Counting the bound states of the Hulthén potential

In the continuum in three dimensions, H = −½∇² + V(r) in atomic units, with V(r) = −0.025/(e^(0.025r) − 1). For E = 0, −0.006 and −0.03, limit the number N(ℓ) of levels below E with angular momentum ℓ, and the total Σ(2ℓ + 1)N(ℓ).

Limits and their constants are rounded outwards to the digits shown (lower ones down, upper ones up), before being turned into whole counts. The tables' limits and the percentages come from the printed numbers.

In t = ln r, N(ℓ) counts the levels of −d²/dt² − q below −λ², where λ = ℓ + ½ and q = r²(E − V)/0.5. At E = 0, q = 0.05r²/(e^(0.025r) − 1), which peaks at r ≈ 64. As q ≤ 51.81 ≤ 7.5², only ℓ ≤ 6 can count (Hardy). Each nodal interval needs its own share of ∫q₊^p dt, where q₊ = max(q, 0) (Bargmann for p = 1, otherwise Glaser–Martin–Grosse–Thirring):
∫q₊ dt = 40π²/3 ≈ 131.59, times 1/2, gives N ≤ 65.80/λ
∫q₊² dt ≈ 4597.8, times 3/16, gives N ≤ 862.1/λ³
∫q₊⁴ dt ≈ 8508600, times 945/8192, gives N ≤ 981600/λ⁷
∫√q₊ dt ≈ 28.099, times 2/π, gives N ≤ 17.89, as V is monotonic (Calogero–Cohn)
Solvable wells in t, with y ∝ r^b, give both limits. Morse's c + A(2y − y²) has ⌈(√A − √(λ² − c))/|b| − ½⌉ levels. Pöschl and Teller's c + Ay/(1 + y)² has ⌈(√(A + b²/4) − 2√(λ² − c))/b − ½⌉ levels. A negative count means none. Interval arithmetic proves:
(a) Aimed at ℓ = 4, y = (r/69)^(2/3) allows q ≥ −11.6 + 61(2y − y²), so N ≥ ⌈11.215 − 3√(λ² + 11.6)/2⌉.
(b) Aimed at ℓ = 0, y = (r/75)^(3/4) allows q ≥ −2.67 + 49(2y − y²), so N ≥ ⌈53/6 − 4√(λ² + 2.67)/3⌉.
(c) Aimed at ℓ = 4, y = (r/54)² allows q ≤ 12.62 + 184y/(1 + y)², so N ≤ ⌈6.301 − √(λ² − 12.62)⌉ for λ² > 12.62.
(d) Aimed at ℓ = 0, y = (r/46)^(5/4) allows q ≤ 0.2 + 228y/(1 + y)², so N ≤ ⌈11.591 − 8√(λ² − 0.2)/5⌉.
The table has the three integral limits that depend on λ, which are to be rounded down, and the lettered ones, which are to be rounded up. Then come the range that all the limits prove, Calogero and Cohn's included, and the true N from a validated node count.
ℓ | p=1 | p=2 | p=4 | (a) | (b) | (c) | (d) | proved | N
0 | 131.6 | 6900 | 126000000 | 6.05 | 6.55 | none | 11.24 | 7–12 | 8
1 | 43.9 | 256 | 57500 | 5.63 | 5.87 | none | 9.31 | 6–10 | 7
2 | 26.4 | 55.2 | 1610 | 4.87 | 4.85 | none | 7.66 | 5–8 | 6
3 | 18.8 | 20.2 | 153 | 3.88 | 3.68 | none | 6.04 | 4–7 | 5
4 | 14.7 | 9.47 | 26.3 | 2.74 | 2.45 | 3.54 | 4.43 | 3–4 | 3
5 | 11.97 | 5.19 | 6.45 | 1.51 | 1.18 | 2.11 | 2.83 | 2–3 | 2
6 | 10.2 | 3.14 | 2.01 | 0.20 | −0.11 | 0.86 | 1.22 | 1 | 1
The total, 156, is bracketed by 7 + 18 + 25 + 28 + 27 + 22 + 13 = 140 and 12 + 30 + 40 + 49 + 36 + 33 + 13 = 213. For ℓ ≤ 6, Bargmann alone allows 893, and all the integrals 434. Numerically, as λ rises from ½, N drops at λ ≈ 1.28687, 2.10365, 2.90778, 3.70228, 4.48929, 5.27040, 6.04682 and 6.81948. These have Σλ ≈ 32.62657 and Σλ³ ≈ 861.8836, which are 50% and 99.97% of their Lieb–Thirring limits, 65.80 and 862.1.

At E = −0.006, q = 0.002r²(25/(e^(0.025r) − 1) − 6), which peaks at r ≈ 31 and vanishes at 65.7. As q ≤ 29.52 ≤ 5.5², only ℓ ≤ 4 can count. The integrals are about 61.138, 1211.3, 726950 and 17.524, so N ≤ 30.57/λ, 227.2/λ³, 83860/λ⁷ and 11.16.
(a) Aimed at ℓ = 0, y = r/31 allows q ≥ 29(2y − y²), so N ≥ ⌈4.885 − λ⌉.
(b) Aimed at ℓ = 3, y = (r/26)^(5/2) allows q ≤ 9.24 + 96y/(1 + y)², so N ≤ ⌈3.451 − 4√(λ² − 9.24)/5⌉ for λ² > 9.24.
(c) Aimed at ℓ = 0, y = (r/29)^(3/4) allows q ≤ 30(2y − y²), so N ≤ ⌈6.803 − 4λ/3⌉.
ℓ | p=1 | p=2 | p=4 | (a) | (b) | (c) | proved | N
0 | 61.2 | 1820 | 10800000 | 4.38 | none | 6.14 | 5–7 | 5
1 | 20.4 | 67.4 | 4910 | 3.38 | none | 4.81 | 4–5 | 4
2 | 12.3 | 14.6 | 138 | 2.38 | none | 3.47 | 3–4 | 3
3 | 8.74 | 5.30 | 13.1 | 1.38 | 2.07 | 2.14 | 2–3 | 2
4 | 6.80 | 2.50 | 2.25 | 0.38 | 0.80 | 0.81 | 1 | 1
The total, 55, is bracketed by 5 + 12 + 15 + 14 + 9 = 55 and 7 + 15 + 20 + 21 + 9 = 72.

At E = −0.03, q = 0.01r²(5/(e^(0.025r) − 1) − 6), which peaks at r ≈ 12 and vanishes at 24.2. As q ≤ 11.94 ≤ 3.5², only ℓ ≤ 2 can count. The integrals are about 24.001, 191.24, 18707 and 10.897, so N ≤ 12.01/λ, 35.86/λ³, 2158/λ⁷ and 6.94.
(a) Aimed at ℓ = 0, y = r/12 allows q ≥ −0.07 + 12(2y − y²), so N ≥ ⌈2.964 − √(λ² + 0.07)⌉.
(b) Aimed at ℓ = 2, y = r/13 allows q ≤ 2.15 + 10(2y − y²), so N ≤ ⌈2.663 − √(λ² − 2.15)⌉ for λ² > 2.15.
(c) Aimed at ℓ = 0, y = r/17 allows q ≤ 17(2y − y²), so N ≤ ⌈3.624 − λ⌉.
ℓ | p=1 | p=2 | p=4 | (a) | (b) | (c) | proved | N
0 | 24.1 | 287 | 277000 | 2.39 | none | 3.13 | 3–4 | 3
1 | 8.01 | 10.7 | 127 | 1.44 | 2.35 | 2.13 | 2–3 | 2
2 | 4.81 | 2.30 | 3.54 | 0.45 | 0.64 | 1.13 | 1 | 1
The total, 14, is bracketed by 3 + 6 + 5 = 14 and 4 + 9 + 5 = 18.